Relaxation rate of a facilitated spin chain

In equilibrium the sites of an infinite chain independently hold 0 or 1, with probabilities 1/4 and 3/4. Site i is redrawn at rate 1 if at least one of the sets {i + 1, i + 3}, {i + 2, i + 3} and {i − 1, i + 1, i + 2} holds only 1's, and is frozen otherwise. Bound the generator's gap Δ.

All bounds are rounded outwards (lower ones down, upper ones up). The percentage width comes from the printed bounds, as does the percentage after “at least”, which is rounded down.

Minus the generator is H = Σhᵢ, where hᵢ = g(1 − average over site i), and the rate g depends on the context, which is written with a dot for that site. A site with 111 on its right is always mobile, so that string can spread to free any site, and only constants are invariant.

On 2 free sites (in parentheses) between fixed ones, the nonzero blocks of H are
0(00,01,10,11)011 (and 4 more with this spectrum): [[3,−3,0,0], [−1,4,0,−3], [0,0,3,−3], [0,−1,−1,2]]/4, eigenvalues 0, 1/2, 1, 3/2
0(00,01)101 (and 4 more with this spectrum): [[3,−3], [−1,1]]/4, eigenvalues 0, 1
0(00,01,10,11)111 (and 1 more with this spectrum): [[6,−3,−3,0], [−1,4,0,−3], [−1,0,4,−3], [0,−1,−1,2]]/4, eigenvalues 0, 1 (×2), 2

On 3 free sites, the slowest blocks of H are
0(000,001,010,011)011 (and 4 more with this spectrum): [[3,−3,0,0], [−1,4,0,−3], [0,0,3,−3], [0,−1,−1,2]]/4, eigenvalues 0, 1/2, 1, 3/2
0(000,001,010,011,100,101,110,111)101 (and 1 more with this spectrum): [[3,−3,0,0,0,0,0,0], [−1,4,0,0,0,−3,0,0], [0,0,6,−3,0,0,−3,0], [0,0,−1,4,0,0,0,−3], [0,0,0,0,3,−3,0,0], [0,−1,0,0,−1,5,0,−3], [0,0,−1,0,0,0,4,−3], [0,0,0,−1,0,−1,−1,3]]/4, characteristic polynomial x(x − 1)²(256x⁵ − 1536x⁴ + 3392x³ − 3360x² + 1449x − 216), eigenvalues 0, 0.323, 0.566, 1 (×2), 1.23, …
1(000,001,010,011,100,101,110,111)011: [[3,−3,0,0,0,0,0,0], [−1,4,0,−3,0,0,0,0], [0,0,3,−3,0,0,0,0], [0,−1,−1,5,0,0,0,−3], [0,0,0,0,3,−3,0,0], [0,0,0,0,−1,4,0,−3], [0,0,0,0,0,0,3,−3], [0,0,0,−1,0,−1,−1,3]]/4, characteristic polynomial x(2x − 1)(x − 1)(2x − 3)(8x² − 12x + 3)(8x² − 20x + 9), eigenvalues 0, (3 − √3)/4, 1/2, (5 − √7)/4, 1, …

Upper bounds. A test function Σₓe^(ikx)uₓ gives Δ ≤ f/S, its Dirichlet form over its variance, per site. Below, [w] is 1 where the string w occurs and 0 elsewhere. For u = [000000] at k = 0, f sums probability × rate × |change|² over one direction of each move that contributes: 00000(1→0)011 27/262144 × 1/4 × 4; 00000(1→0)101 27/262144 × 1/4 × 1; 00000(1→0)111 81/262144 × 1/4 × 1; 10000(1→0)011 81/262144 × 1/4 × 1. S is the Fourier sum of the covariances at all distances, and both come from unrounded values. The best few distinct bounds from each length of string, with k the best multiple of π/2 or π/3 for each u:
u | mean | covariance at distance 0, 1, … | k | S | f | Δ ≤
[0] | 1/4 | 3/16 | 0 | 3/16 | 621/4096 | 207/256
[00] | 1/16 | 15/256, 3/256 | 0 | 21/256 | 297/4096 | 99/112
[10] | 3/16 | 39/256, −9/256 | π | 57/256 | 189/1024 | 63/76
[000] | 1/64 | 63/4096, 15/4096, 3/4096 | 0 | 99/4096 | 297/16384 | 3/4
[100] | 3/64 | 183/4096, −9/4096, −9/4096 | π/2 | 201/4096 | 729/16384 | 243/268
[0000] | 1/256 | 255/65536, 63/65536, 15/65536, 3/65536 | 0 | 417/65536 | 297/65536 | 99/139
[00000] | 1/1024 | 0.000976, 0.000243, 0.0000601, 0.0000143, … | 0 | 1695/1048576 | 297/262144 | 396/565
[000000] | 1/4096 | 0.000244, 0.0000610, 0.0000152, 3.76×10⁻⁶, … | 0 | 6813/16777216 | 297/1048576 | 528/757
Optimizing u on 2, 3, 7, 9 sites (2, 4, 64, 256 parameters, 0.2 s) gives Δ ≤ 3/4, 0.640, 0.412, 0.377 at k = 0.

Lower bounds. Let εₘ be the least nonzero level of m consecutive terms with the worst fixed boundary. Terms more than 3 apart commute, so their products are ≥ 0, and ‖h‖ ≤ 1. Squaring the block and adding its translates, as Knabe did, then gives Δ ≥ (mεₘ − 3²)/(m − 3), which no length below makes positive. More flexibly, a semidefinite program makes Σᵢⱼhᵢhⱼ/(m − |i − j|) − γΣhᵢ/m + Y⊗1 − 1⊗Y ≥ 0 on the block, where Y acts on the excited states of m − 1 terms, within each class of strings that they connect. Over all translates Y cancels and only distant products are missing, so H² ≥ γH and Δ ≥ γ.
m | largest matrix | εₘ ≥ | that boundary | unknowns in Y | γ | seconds
4 | 16 | 0.2196 | 0…011 | 232 | fails (≈ −0.063) | 0.06
5 | 32 | 0.2209 | 0…011 | 1111 | 0.212 | 0.6
6 | 64 | 0.1738 | 0…011 | 4678 | 0.255 | 16
7 | 128 | 0.2209 | 0…011 | – | not run | 0.07
8 | 256 | 0.2209 | 0…011 | – | not run | 0.3

What mattered at m = 5. Each version of that inequality is limited by a worst block state (uncertified), whose products at distance 0, 1, … add up to about the best γ, in units of its energy. With Y = 0 it has ≈0, 54, 2, 12, 32% of its energy on successive terms, whereas Y forces equal shares.
version | % of its energy in the leading contexts | products by distance | γ
Y = 0 | 1·011: 71, 0·011: 15, 0·101: 12, 1·110: 2, the rest: <1 | 1.000, −0.020, −0.379, −1.008, ≈0 | none
no products beyond distance 3 | 1·011: 31, 1·110: 18, 0·011: 18, 0·101: 12, the rest: 21 | 1.0000, −0.2960, −0.0764, −0.5599 | 0.0676
full | 0·011: 29, 0·101: 21, 0·111: 15, 1·011: 15, the rest: 20 | 1.000, −0.153, −0.136, −0.566, 0.068 | 0.212

So 0.255 ≤ Δ ≤ 0.377, a width of 32% of the upper bound. The level ε₈ ≤ 0.2210, with ≈0, ≈0, ≈0, ≈0, 32, 37, 19, 12% of its energy on successive terms (averaged over its degenerate states), lies at least 13% below Δ: the ends put it inside the bulk gap.